Freezing one spin at a time: a lower bound for a 15-site piece of the square lattice in the Hubbard model

The sites, with one orbital each, lie on a square grid:

 1   2   3       4   5
 6       7   8   9  10
11  12  13      14  15

The 17 nearest-neighbour bonds are 1–2–3, 4–5, 7–8–9–10, 11–12–13, 14–15, 1–6, 3–7, 4–9, 5–10, 6–11, 7–13, 9–14 and 10–15. The Hamiltonian is H = −t Σ hᵢⱼ + Σ εᵢnᵢ + U Σ nᵢ↑nᵢ↓, where hᵢⱼ = Σσ (c†ᵢσ cⱼσ + h.c.) hops along a bond. Here t = 1 and U = 1, so energies are in units of t. The site energy εᵢ is 1 on site 9, and 0 elsewhere.

We bound E₀, the lowest energy of this finite lattice model with 12 electrons, from below using only 15×15 matrices.

Bounds are rounded outwards (lower ones down, upper ones up), unless marked “about”. Gaps and percentages come from the printed numbers.

The one-electron levels are −2.338, −2.059, −1.580, −1.414, −1, −0.662, −0.162, 0, 0.268, 0.955, 1, 1.414, 1.582, 2.071 and 2.925, so 12 free electrons close a shell below a gap of 0.500. Minimizing the one-body part and the interaction separately gives about −18.11. From above, the best determinant found gives −15.6725 and a matrix-product state of bond dimension 200 gives E₀ ≤ −15.8938, a correlation energy of 0.2213.

Every multiplet has a state with six electrons of each spin. Write H = H↑ + H↓, where H↑ has the up spins' one-body terms and half of the interaction. The down electrons don't move in H↑ (a Falicov–Kimball model), so its minimum is found by freezing them on six sites, raising those by 0.5, and filling the lowest six levels. H↓ has the same minimum. There are 5,005 patterns, in 1,722 symmetry classes, and all were bounded in interval arithmetic in 0.1 s. These are the lowest eight and the highest two. A bond is cut if just one of its ends holds a frozen electron.

frozen on | equivalent patterns | bonds cut | moving electrons there | energy ≥
{1, 3, 4, 9, 10, 14} | 2 | 9 | 1.66 | −8.1127
{1, 3, 4, 9, 10, 11} | 4 | 11 | 1.67 | −8.1120
{1, 4, 9, 10, 11, 14} | 1 | 9 | 1.67 | −8.1102
{1, 3, 4, 9, 10, 13} | 4 | 11 | 1.67 | −8.1101
{3, 4, 9, 10, 13, 14} | 1 | 9 | 1.67 | −8.1086
{3, 4, 9, 10, 11, 14} | 2 | 9 | 1.68 | −8.1076
{1, 3, 9, 10, 11, 13} | 1 | 13 | 1.72 | −8.0966
{1, 3, 4, 9, 10, 12} | 4 | 11 | 1.69 | −8.0950
{2, 4, 5, 8, 14, 15} | 2 | 8 | 2.34 | −7.8144
{4, 5, 7, 8, 14, 15} | 1 | 7 | 2.39 | −7.8036

With {1, 3, 4, 9, 10, 14} frozen, the filled levels are −2.093, −1.902, −1.492, −1.278, −0.781 and −0.567, and the next is 0.106. Before rounding, the filled levels add up to the table's first energy, so E₀ ≥ 2×(−8.1127) = −16.2254. That closes 85% of the distance from −18.11 to the upper bound and leaves 150% of the correlation energy.

Nothing yet makes the frozen and the moving electrons share one density, as the two spins do at Sᶻ = 0 in any multiplet. Adding Σ wᵢ(nᵢ↑ − nᵢ↓) to H↑ and subtracting it from H↓ leaves H unchanged, and keeps the halves mirror images. A moving electron now pays wᵢ and a frozen one −wᵢ. The table gives mean densities per spin and site for the pattern above, each rounded on its own, and tuned values of w, with w₁ = 0.

equivalent sites | frozen | moving | trial state | w
1, 11 | 1/2 | 0.35 | 0.38 | 0
2, 12 | 0 | 0.48 | 0.42 | 0.02
3, 13 | 1/2 | 0.35 | 0.38 | 0
4, 14 | 1 | 0.30 | 0.39 | 0.01
5, 15 | 0 | 0.54 | 0.45 | 0.04
6 | 0 | 0.47 | 0.42 | 0.02
7 | 0 | 0.45 | 0.42 | 0.03
8 | 0 | 0.55 | 0.48 | 0.06
9 | 1 | 0.21 | 0.30 | −0.04
10 | 1 | 0.28 | 0.36 | −0.01

lowest patterns now | bonds cut | filled levels' sum ≥ | Σw over the pattern | energy ≥
{3, 5, 6, 8, 12, 15} | 12 | −7.8082 | 0.18 | −7.9882
{3, 5, 6, 8, 13, 15} | 12 | −7.8271 | 0.16 | −7.9871
{3, 5, 8, 9, 13, 15} | 12 | −7.8835 | 0.1 | −7.9835
{2, 3, 5, 6, 8, 13} | 10 | −7.8434 | 0.14 | −7.9834
{1, 3, 5, 9, 10, 14} | 9 | −7.9830 | 0 | −7.9830
{2, 3, 5, 6, 8, 12} | 10 | −7.8220 | 0.16 | −7.9820

So E₀ ≥ 2×(−7.9882) = −15.9764, and the gap shrinks by 75%, to 37% of the correlation energy. For other U and electron numbers N the same steps give:

U | N | a lowest pattern at w = 0 | bonds cut | E₀ ≥ | with tuned w | E₀ ≤ (determinant)
−4 | 12 | {2, 5, 6, 7, 12, 14} | 13 | −33.314 | −32.952 | −30.318
0.5 | 12 | {1, 3, 4, 9, 10, 11} | 11 | −17.110 | −16.976 | −16.887
2 | 12 | {1, 3, 4, 9, 10, 14} | 9 | −14.744 | −14.378 | −13.250
4 | 12 | {3, 4, 8, 9, 13, 14} | 8 | −12.754 | −12.296 | −9.459
8 | 12 | {4, 5, 8, 9, 14, 15} | 4 | −11.300 | −10.467 | −6.708
16 | 12 | {4, 5, 8, 9, 14, 15} | 4 | −10.522 | −9.570 | −5.748
1 | 6 | {2, 4, 14} | 6 | −11.662 | −11.476 | −11.274
1 | 8 | {4, 5, 14, 15} | 4 | −14.291 | −13.763 | −13.574
1 | 10 | {3, 8, 9, 10, 13} | 9 | −15.667 | −15.333 | −15.053
1 | 14 | {1, 3, 5, 9, 11, 13, 15} | 16 | −15.921 | −15.717 | −15.093
1 | 16 | {2, 5, 6, 7, 8, 9, 12, 15} | 15 | −14.998 | −14.562 | −14.087
1 | 18 | {1, 2, 5, 7, 9, 10, 11, 12, 15} | 12 | −13.064 | −12.712 | −12.423